Temple's bound for H₅⁴⁺ as a piece of the triangular lattice

Nuclei 1–5, each of charge 1, are fixed in the xy plane at (0,0), (0,2), (1,1), (2,0) and (2,2), with x in units of 1.5 and y in units of 1.5√3. An electron in ℝ³, at distances r₁, …, r₅ from them, has H = −½Δ − 1/r₁ − … − 1/r₅ in atomic units. We enclose its ground energy E from a trial function's mean ⟨H⟩ and variance σ².

Bounds are rounded outwards (lower ones down, upper ones up), and gaps come from the printed numbers. Each basis's ⟨H⟩ and Eckart's numerator are rounded up, and ρ and Eckart's denominator down.

The point group D₂h makes the sites within {1,2,4,5} equivalent. The distances, which the sums use unrounded, are
site | to 1 | to 2 | to 3 | to 4 | to 5 | others' charge/distance, summed | ⟨H⟩ in its 1s orbital
1 | 0 | 5.20 | 3 | 3 | 6 | 1.03 | −1.52
3 | 3 | 3 | 0 | 3 | 3 | 1.33 | −1.82

The ground state has no node, so the group leaves it unchanged, and all trial functions below are invariant too. If ρ is at most the next level of that symmetry, then ⟨(H−E)(H−ρ)⟩ ≥ 0, so E ≥ ⟨H⟩ − σ²/(ρ − ⟨H⟩) once ⟨H⟩ < ρ. Birman–Schwinger with N Sturmian shells on each of the 5 sites and a bounded tail certifies these floors under the first three such levels:
N | lowest | second | third | time
2 | −2.76 | −2.71 | −1.85 | 30 ms
4 | −1.97 | −1.71 | −1.11 | 30 ms
6 | −1.89 | −1.51 | −0.998 | 40 ms
8 | −1.88 | −1.48 | −0.986 | 80 ms
12 | −1.87 | −1.46 | −0.982 | 0.4 s
18 | −1.868 | −1.448 | −0.9809 | 5.5 s
So take ρ = −1.45.

As a first trial function u, add up
2e^(−0.5rᵢ²) + e^(−3rᵢ²) for i = 1,2,4,5;
2e^(−0.1r₃²) + 10e^(−0.5r₃²) + 6e^(−3r₃²).
With T = −½Δ and V = T − H, normalized u has ⟨T⟩ = 0.462, ⟨V⟩ = 2.306, ‖Tu‖² = 0.788, 2⟨Tu,Vu⟩ = 3.351 and ⟨V²⟩ = 6.219. So ⟨H⟩ is in [−1.844, −1.843] and σ² = ‖Hu‖² − ⟨H⟩² ≈ 0.788 − 3.351 + 6.219 − 3.398, from unrounded integrals, is at most 0.258, which gives E ≥ −1.844 − 0.258/0.393 ≥ −2.51.

Now give each site Gaussians with exponents 0.025×2.5ʲ, j = 0–31 for s, 1–10 for p, 1–6 for d and 2–4 for f, and keep their combinations of that symmetry; the interval integrals take 5.9 s. Temple uses the Ritz vector, and Lehmann's bound is Temple's maximized over the basis, which grows in j or in angular momentum, whichever gives the smaller σ². The split is the percentage of σ² within 0.12 of a site, from 0.12 to 1.2, and beyond 1.2 (uncertified).
basis | size | ⟨H⟩ | σ² ≤ | split | Temple | Lehmann | its gap/(−E)
s, j≤3 | 8 | −1.814 | 0.309 | 39/52/9 | −2.67 | −2.51 | 37%
s, j≤6 | 14 | −1.856 | 0.210 | 82/14/4 | −2.38 | −2.26 | 22%
s, j≤10 | 22 | −1.858 | 0.0547 | 72/13/15 | −2.00 | −1.98 | 6.5%
s, j≤15 | 32 | −1.8582 | 0.0198 | 22/35/43 | −1.907 | −1.896 | 2.0%
sp, j≤15 | 52 | −1.8656 | 0.00761 | 53/16/31 | −1.884 | −1.883 | 0.93%
spd, j≤15 | 82 | −1.86685 | 0.00402 | 97/1/2 | −1.8765 | −1.8760 | 0.49%
spd, j≤20 | 92 | −1.86685 | 0.000521 | 78/10/12 | −1.8681 | −1.8680 | 0.062%
spd, j≤25 | 102 | −1.866854 | 0.000160 | 29/31/40 | −1.86724 | −1.86715 | 0.016%
spdf, j≤25 | 114 | −1.866865 | 8.06×10⁻⁵ | 51/22/27 | −1.86706 | −1.86703 | 0.0088%
spdf, j≤31 | 126 | −1.8668652 | 4.28×10⁻⁵ | 9/40/51 | −1.866968 | −1.866937 | 0.0038%
In the last row Temple's bound is 4.28×10⁻⁵/0.417 ≈ 0.00010 under ⟨H⟩, and beats the Sturmian floor −1.868.

Raising the top exponent from 23283 to 2.3×10⁶ divides σ² by 7.7 and lifts Temple's bound by 0.0084, while the unrounded ⟨H⟩ moves by 6×10⁻⁹. A missing cusp costs variance in proportion to (charge × ψ)² at the site. The best ψ has |ψ| = 0.13 at {1,2,4,5} and |ψ| = 0.51 at {3}, which, counting every site, predicts shares of 21% and 79%; within 0.12 of the sites, the row spd, j≤15 has 21% and 79%.

Leaving out some of the 126 functions moves the two unrounded bounds as follows:
left out | ⟨H⟩ rises by | Lehmann falls by
j>10 | 5.9×10⁻⁶ | 0.080
exponents up to 0.0625 | 1.5×10⁻⁶ | 5.8×10⁻⁶
p | 0.00069 | 0.0050
d | 0.0010 | 0.0055
f | 1.1×10⁻⁵ | 0.00012
those on {1,2,4,5} | 0.019 | 0.012
those on {3} | 0.066 | 0.013

The second level's floor from N = 2, −2.71, is under E itself and can't serve as ρ. With ρ = −1.71 from N = 4, Temple's last gap would be 0.00027 in place of 0.00010. Ignoring symmetry, ρ couldn't exceed the first excited level, about −1.628 (uncertified), which would widen the gap at least 1.7-fold. Lehmann's method with two levels under ρ = −0.981 gives E ≥ −1.866898. Its floor for the second level of this symmetry, with the second Ritz value, puts that level in [−1.444653, −1.444613], which is [0.422212, 0.422285] above E. By Eckart's inequality, at most (⟨H⟩ − E)/(ρ − E) ≤ 3.3×10⁻⁵/0.416 ≤ 8.0×10⁻⁵ of the last Ritz vector's squared norm lies outside the true state. Altogether −1.866898 ≤ E ≤ −1.8668652.